Slowest relaxation of exchange of quanta between equally spaced levels

N particles react by
A + C ⇌ 2B, k = 1 forward, 4 back
A + D ⇌ B + C, k = 2 forward, 2 back
A + E ⇌ B + D, k = 2 forward, 4 back
A + E ⇌ 2C, k = 6 forward, 3 back
A + F ⇌ B + E, k = 3 forward, 12 back
A + F ⇌ C + D, k = 3 forward, 6 back
B + D ⇌ 2C, k = 12 forward, 3 back
B + E ⇌ C + D, k = 2 forward, 1 back
B + F ⇌ C + E, k = 3 forward, 3 back
B + F ⇌ 2D, k = 2 forward, 4 back
C + E ⇌ 2D, k = 2 forward, 4 back
C + F ⇌ D + E, k = 3 forward, 12 back
D + F ⇌ 2E, k = 2 forward, 4 back
at rates k·nn′/N, or k·n(n − 1)/N for like reactants. Bound the master equation's least nonzero decay rate Δ, over all compositions, as N → ∞.

All bounds are rounded outwards (lower ones down, upper ones up).

Write dp/dt = −Hp/N. Detailed balance holds at A:B:C:D:E:F = 2:1:2:1:1:2, so H is similar to a sum of positive terms hᵢⱼ, one for each pair of particles. It conserves n(B) + 2n(C) + 3n(D) + 4n(E) + 5n(F). Two particles: H = [[1,−8], [−1,8]] on AC,BB; H = [[2,−2], [−2,2]] on AD,BC; H = [[8,−4,−6], [−2,16,−6], [−6,−12,12]] on AE,BD,CC; H = [[6,−12,−6], [−3,14,−1], [−3,−2,7]] on AF,BE,CD; H = [[5,−3,−8], [−3,5,−8], [−2,−2,16]] on BF,CE,DD; H = [[3,−12], [−3,12]] on CF,DE; H = [[2,−8], [−2,8]] on DF,EE; and H = 0 on any other pair. So a pair term has norm at most 22.899.

Upper bounds. The fractions obey a′ = −ac − 2ad − 8ae − 6af + 4b² + 2bc + 4bd + 12be + 3c² + 6cd, b′ = 2ac + 2ad + 2ae + 3af − 8b² − 2bc − 16bd − 14be − 5bf + 3c² + cd + 3ce + 4d², c′ = −ac + 2ad + 12ae + 3af + 4b² − 2bc + 24bd + 2be + 3bf − 12c² − 7cd − 5ce − 3cf + 4d² + 12de, d′ = −2ad + 2ae + 3af + 2bc − 16bd + 2be + 4bf + 3c² − 7cd + 4ce + 3cf − 16d² − 12de − 2df + 4e², e′ = −8ae + 3af + 4bd − 14be + 3bf + 3c² + cd − 5ce + 3cf + 4d² − 12de + 4df − 8e², f′ = −6af + 12be − 5bf + 6cd + 3ce − 3cf + 4d² + 12de − 2df + 4e². Near an equilibrium, linear observables are eigenfunctions up to an error of order 1/√N, so each nonzero eigenvalue x of the linearized dynamics is at least Δ. Among the species present, its matrix is minus the Jacobian. For absent species it is instead minus the rate matrix of one such particle in that background, which counts as lost when a reaction leaves two of them. A search for equilibria with low x gave these examples. By composition A:B:C:D:E:F,
1:0:0:0:0:0 has [[0,0,0,0,0,0], [0,0,0,0,0,0], [0,0,1,0,0,0], [0,0,0,2,0,0], [0,0,0,0,8,0], [0,0,0,0,0,6]], x²(x − 1)(x − 2)(x − 6)(x − 8) = 0, so Δ ≤ 1.
0:0:0:0:0:1 has [[6,0,0,0,0,0], [0,5,0,0,0,0], [0,0,3,0,0,0], [0,0,0,2,0,0], [0,0,0,0,0,0], [0,0,0,0,0,0]], x²(x − 2)(x − 3)(x − 5)(x − 6) = 0, so Δ ≤ 2.
1024:128:64:8:2:1 has [[102,−1208,336,1152,6656,6144], [−151,2337,−2190,−128,−448,−2432], [21,−1095,2885,−4760,−12320,−3264], [9,−8,−595,4826,−2480,−3760], [13,−7,−385,−620,10432,−3680], [6,−19,−51,−470,−1840,6992]]/1227, so Δ ≤ 2.365.
2:1:2:1:1:2 has [[24,−28,−18,−12,4,12], [−14,60,−18,2,4,−1], [−18,−36,70,−34,−28,−3], [−6,2,−17,82,−10,−14], [2,4,−14,−10,68,−19], [12,−2,−3,−28,−38,25]]/9, x²(6561x⁴ − 239841x³ + 3223233x² − 18906012x + 40908800) = 0, so Δ ≤ 6.861.
1:1:4:4:8:32 has [[268,−128,−49,−26,−4,6], [−128,360,−52,−22,0,2], [−196,−208,263,−126,−42,6], [−104,−88,−126,334,−36,−11], [−32,0,−84,−72,218,−34], [192,64,48,−88,−136,31]]/50, so Δ ≤ 4.878.

Lower bounds. H² sums products of pair terms that coincide (≥ 0), share one particle (T) or are disjoint (R ≥ 0). If T + tR ≥ κH for n particles and some fixed t, averaging over the n-subsets of N particles gives T + tR(n − 3)/(N − 3) ≥ κH(N − 2)/(n − 2). For large N the left side is at most H², so Δ ≥ κ/(n − 2). For n = 3, κ is the least generalized eigenvalue away from the zero mode. On the worst classes of connected states on which H acts:
AAC,ABB: H = [[2,−8], [−2,8]], T = [[2,−8], [−2,8]], κ = 1
AAD,ABC,BBB: H = [[4,−2,0], [−4,3,−24], [0,−1,24]], T = [[8,−6,48], [−12,24,−432], [4,−18,384]], κ² − 18κ + 30 = 0, κ = 9 − √51
AAF,ABE,ACD,BBD,BCC: H = [[12,−12,−6,0,0], [−6,22,−1,−8,−6], [−6,−2,10,−8,−4], [0,−2,−1,40,−6], [0,−6,−2,−24,16]], T = [[72,−168,−54,144,96], [−84,268,27,−296,−80], [−54,54,68,−216,−28], [18,−74,−27,1024,−164], [48,−80,−14,−656,176]], 59κ⁴ − 2562κ³ + 29617κ² − 68976κ − 133888 = 0, κ = −1.226
ABF,ACE,ADD,BBE,BCD,CCC: H = [[11,−3,−8,−24,−6,0], [−3,14,−8,−8,−4,−18], [−2,−2,20,0,−2,0], [−3,−1,0,36,−1,0], [−3,−2,−4,−4,25,−18], [0,−6,0,0,−12,36]], T = [[96,−9,−56,−624,−98,162], [−9,178,−88,−240,126,−540], [−14,−22,136,72,−62,72], [−78,−30,36,840,−36,36], [−49,63,−124,−144,466,−594], [54,−180,96,96,−396,864]], κ = 1.670
ADF,AEE,BCF,BDE,CCE,CDD: H = [[10,−8,−2,−12,0,−12], [−2,24,0,−4,−6,0], [−2,0,10,−12,−6,−8], [−3,−4,−3,42,−6,−2], [0,−12,−3,−12,22,−8], [−3,0,−2,−2,−4,30]], T = [[74,−144,28,−316,180,−308], [−36,384,34,−144,−156,80], [28,136,71,−332,−60,−80], [−79,−144,−83,1178,−178,−30], [90,−312,−30,−356,326,−224], [−77,80,−20,−30,−112,562]], κ = −0.7728
CFF,DEF,EEE: H = [[6,−12,0], [−6,14,−24], [0,−2,24]], T = [[18,−60,288], [−30,116,−672], [12,−56,384]], κ² − 19κ + 24 = 0, κ = (19 − √265)/2
DFF,EEF: H = [[4,−8], [−4,8]], T = [[8,−16], [−8,16]], κ = 2
That proves nothing.
For n = 4, t = 1, κ is the least generalized eigenvalue away from the zero mode. On the worst classes of connected states on which H acts:
AAAC,AABB: H = [[3,−8], [−3,8]], T + R = [[6,−16], [−6,16]], κ = 2
AAAD,AABC,ABBB: H = [[6,−2,0], [−6,4,−24], [0,−2,24]], T + R = [[24,−12,48], [−36,50,−456], [12,−38,408]], κ² − 21κ + 64 = 0, κ = (21 − √185)/2
AAAF,AABE,AACD,ABBD,ABCC,BBBC: H = [[18,−12,−6,0,0,0], [−9,30,−1,−8,−6,0], [−9,−2,13,−8,−4,0], [0,−4,−2,42,−6,−6], [0,−12,−4,−24,18,−24], [0,0,0,−2,−2,30]], T + R = [[216,−336,−108,144,96,0], [−252,664,54,−376,−140,192], [−162,108,154,−256,−48,144], [54,−188,−64,1216,−160,−264], [144,−280,−48,−640,318,−792], [0,32,12,−88,−66,720]], κ = 0.9866
the 8 states connected to AABF: κ = 4.326
the 11 states connected to AADF: κ = 4.258
the 12 states connected to AAFF: κ = 4.535
the 9 states connected to ADFF: κ = 4.369
CFFF,DEFF,EEEF: H = [[9,−12,0], [−9,16,−24], [0,−4,24]], T + R = [[54,−120,288], [−90,240,−720], [36,−120,432]], κ² − 24κ + 60 = 0, κ = 12 − 2√21
DFFF,EEFF: H = [[6,−8], [−6,8]], T + R = [[24,−32], [−24,32]], κ = 4
So Δ ≥ 0.493.

Lower bounds on Δ as n grows. Knabe's version uses only the n-particle gap ε and the pair term's norm, and the other columns are κ/(n − 2):
n | largest matrix | gap ε of H ≥ | Knabe (ε − 22.899)/(n − 2) | t = 0 | t = 1 | t = 100 | seconds
3 | 6 | 5.895 | none | fails (≈ −1.2) | fails (≈ −1.2) | fails (≈ −1.2) | 0.07
4 | 12 | 7.78 | none | 0.431 | 0.493 | 0.736 | 0.2
5 | 20 | 9.654 | none | 1 | 1 | 1 | 0.2
7 | 49 | 13.36 | none | 1 | 1 | 1 | 0.8
10 | 141 | 16.99 | none | 0.999999 | 0.999999 | 0.999999 | 1

So Δ = 1 exactly. A worst state (uncertified) at n = 10, t = 100 has mean composition 85:10:5:≈0:≈0:≈0%, against 100:0:0:0:0:0% for the best equilibrium above.